Is there a gap in a qubit chain with the moves 000 ↔ 100 and 001 ↔ 010 ↔ 011?

Each site of an infinite chain has the states |0⟩, |1⟩, and H = Σhᵢ, where hᵢ acts on 3 consecutive sites as P₁ + P₂ + 2P₃, with orthogonal projectors on
P₁: |000⟩ − |100⟩
P₂: |001⟩ − |010⟩ − |011⟩
P₃: |101⟩
Bound Δ, the infimum of the positive spectrum over all finite defects and domain walls between zero-energy states.

All bounds are rounded outwards (lower ones down, upper ones up). The percentage width comes from the printed bounds, as does the percentage after “at least”, which is rounded down.

Up to period 3, the repeating pattern on which no term acts is 1.

Upper bounds. H maps a finite defect in such patterns only to other shapes and positions of it, and any positive level among these is at least Δ (z is the Bloch phase per step, tried at ±1). A search of hundreds of defects for low levels gave this example:
- …111 00000010 111… reaches more than 1000 shapes. Keeping 3, 10, 40, 200, 1000 of them, always adding the narrowest neighbour (widths up to 8, 8, 8, 9, 11), and minimizing ⟨H²⟩/⟨H⟩, which ignores zero modes, gives Δ ≤ 2.70, 0.399, 0.297, 0.291, 0.291, the last at z = 1.

On 4 sites, h₁+h₂ splits the strings on which it acts into connected classes:
the 13 strings connected to 0000: eigenvalues 0 (×2), 0.0589, 0.205, 0.352, 0.666, …
1101: 2

On 5 sites, h₁+h₂+h₃ has these classes:
the 29 strings connected to 00000: eigenvalues 0.0269, 0.0481, 0.0888, 0.150, …
11101: 2

Lower bounds. Let εₘ be the least nonzero level of m consecutive terms with open ends. Terms more than 2 apart commute, so their products are ≥ 0, and ‖h‖ ≤ 2. Squaring the block and adding its translates, as Knabe did, then gives Δ ≥ (mεₘ − 2² × 2)/(m − 2), which no length below makes positive. More flexibly, a semidefinite program makes Σᵢⱼhᵢhⱼ/(m − |i − j|) − γΣhᵢ/m + Y⊗1 − 1⊗Y ≥ 0 on the block, where Y acts on the excited states of m − 1 terms, within each class of strings that they connect. Over all translates Y cancels and only distant products are missing, so H² ≥ γH and Δ ≥ γ.
m | largest matrix | εₘ ≥ | in the class of | unknowns in Y | γ | seconds
3 | 29 | 0.0269 | 00000 | 67 | fails (≈ −0.47) | 0.03
4 | 61 | 0.0561 | 000000 | 436 | 0.247 | 0.1
5 | 125 | 0.0660 | 0000000 | 1892 | 0.277 | 2
6 | 253 | 0.0678 | 00000000 | – | not run | 0.04

What mattered at m = 5. Each version of that inequality is limited by a worst block state (uncertified), whose products at distance 0, 1, … add up to about the best γ, in units of its energy. With Y = 0 it has 8, 20, 30, 22, 20% of its energy on successive terms, whereas Y forces equal shares.
version | % of its energy in the leading parts of h | products by distance | γ
Y = 0 | P₁: 55, P₃: 23, P₂: 22 | 1.231, −0.773, −0.787, 0.063, 0.029 | none
no products beyond distance 2 | P₁: 43, P₂: 38, P₃: 19 | 1.193, −0.826, −0.181 | 0.185
full | P₁: 43, P₂: 42, P₃: 15 | 1.150, −0.960, 0.024, 0.048, 0.016 | 0.277

So 0.277 ≤ Δ ≤ 0.291, a width of 4.8% of the upper bound. The level ε₆ ≤ 0.0679, with 23, 49, 21, 6, 1, <1% of its energy on successive terms, lies at least 75% below Δ: the ends put it inside the bulk gap.